Replacing the long-range repulsion in the anion of furfural by a short-range lower bound

The neutral parent is C₅H₄O₂, with the SMILES O=Cc1ccco1. Its seven heavy atoms, numbered in that order, have one π orbital each, and the seven bonds are 1–2–…–7 and 3–7. The Hamiltonian is H = −t Σ hᵢⱼ + Σ εᵢnᵢ + U Σ nᵢ↑nᵢ↓ + Σ Vᵢⱼ(nᵢ − zᵢ)(nⱼ − zⱼ), where hᵢⱼ = Σσ (c†ᵢσ cⱼσ + h.c.) hops along a bond. Here t = 2.4 eV and U = 8 eV. The site energy εᵢ is −4 eV on oxygen 1, −10 eV on oxygen 7, and 0 elsewhere. The core charge zᵢ is 2 on atom 7, and 1 elsewhere. The geometry is idealized as flat, with bonds of 1.4 Å, regular rings, radial bonds from the rings and 120° angles in the chains; 1–2–3–7 is trans. The last sum has each pair of atoms once. At r Å apart, Vᵢⱼ is the screened form U/(2√(1 + 0.6117r²)) rounded to 0.01 eV, which at the shortest distances gives 2.70 eV at 1.40 Å, 1.97 eV at 2.265 Å and 1.87 eV at 2.42 Å.

E₀ is the lowest energy of this finite Pariser–Parr–Pople model with nine π electrons. How much of the repulsion can a short-range model keep, while staying below it as an operator?

Bounds are rounded outwards (lower ones down, upper ones up), and the uniform repulsion W is rounded down. Errors come from the printed numbers.

Up to one-body terms the repulsion is ½Σᵢⱼ Vᵢⱼnᵢnⱼ, with Vᵢᵢ = U. Its rows are:
atom 1: 8.00, 2.70, 1.87, 1.60, 1.14, 1.06, 1.29
atom 2: 2.70, 8.00, 2.70, 1.82, 1.33, 1.33, 1.82
atom 3: 1.87, 2.70, 8.00, 2.70, 1.97, 1.97, 2.70
atom 4: 1.60, 1.82, 2.70, 8.00, 2.70, 1.97, 1.97
atom 5: 1.14, 1.33, 1.97, 2.70, 8.00, 2.70, 1.97
atom 6: 1.06, 1.33, 1.97, 1.97, 2.70, 8.00, 2.70
atom 7: 1.29, 1.82, 2.70, 1.97, 1.97, 2.70, 8.00

Put xᵢ = nᵢ − ρᵢ, with ρ = (1.74, 1.05, 1.08, 1.11, 1.09, 1.1, 1.83) rounded from the density of H's numerical ground state and adjusted so that Σxᵢ = 0; all eigenvalues below are on such neutral vectors. If V − W is positive semidefinite on them, dropping ½x·(V − W)x can only lower the energy. This is Onsager's argument, and it leaves the repulsion W and a one-body potential. The simpler model's ground state, tried in the full H, also gives an upper bound. A uniform on-site W can be as large as V's least eigenvalue, 4.705 eV, whose charge pattern is (0.21, −0.41, 0.69, −0.42, 0.17, 0.07, −0.31). With W = 4.7 eV, the dropped term's mean in H's numerical ground state is spread over V's eigenvectors as follows.

eigenvalue v | ⟨x²⟩ along it | ½(v − 4.7)⟨x²⟩
4.705 | 0.5318 | 0.001
4.846 | 0.4861 | 0.035
5.204 | 0.3734 | 0.094
6.156 | 0.2638 | 0.192
6.521 | 0.2492 | 0.227
8.565 | 0.1192 | 0.230

A small semidefinite program then chooses, for each of two ranges, a W that is positive semidefinite on neutral vectors and makes that mean nearly least, and V − W ⪰ 0 is checked exactly after rounding. The table has each entry where some W isn't 0.

atom or pair | V | W on-site | W up to one bond
1 | 8.00 | 5.49 | 6.69
2 | 8.00 | 4.55 | 5.90
3 | 8.00 | 4.59 | 5.40
4 | 8.00 | 4.65 | 5.80
5 | 8.00 | 4.86 | 5.85
6 | 8.00 | 4.86 | 5.78
7 | 8.00 | 4.83 | 5.61
1–2 | 2.70 | 0 | 1.11
2–3 | 2.70 | 0 | 0.43
3–4 | 2.70 | 0 | 0.42
3–7 | 2.70 | 0 | 0.44
4–5 | 2.70 | 0 | 0.69
5–6 | 2.70 | 0 | 0.55
6–7 | 2.70 | 0 | 0.60

Each interacting model's energy is certified by Cholesky factorization in every spin sector, in about 0.07 s. The best determinant found gives −22.242 eV, which is 0.804 eV above the last row's upper bound. Errors are measured from that bound, as shares of this correlation energy.

W | largest eigenvalue of V − W | dropped term's mean in H's state | Σ⟨nᵢ↑nᵢ↓⟩ in the simpler model | E₀ ≥ | E₀ ≤ | lower bound's error
none (Hartree) | 8.57 | 5.535 | 2.92 | −30.048 | −21.422 | 871%
uniform on-site | 3.87 | 0.779 | 2.69 | −23.884 | −22.981 | 104%
on-site | 3.62 | 0.694 | 2.69 | −23.786 | −22.995 | 92%
up to one bond | 1.53 | 0.162 | 2.66 | −23.213 | −23.040 | 21%
all of V | 0.00 | 0.000 | 2.66 | −23.047 | −23.046 | –

Cutting V off in the fluctuations x, while keeping the one-body potential, isn't safe. Taking U alone or U and the bonds' Vᵢⱼ as W leaves least eigenvalues of −3.30 and −3.45 eV in V − W, and gives energies of about −20.793 and −22.836 eV, both above E₀.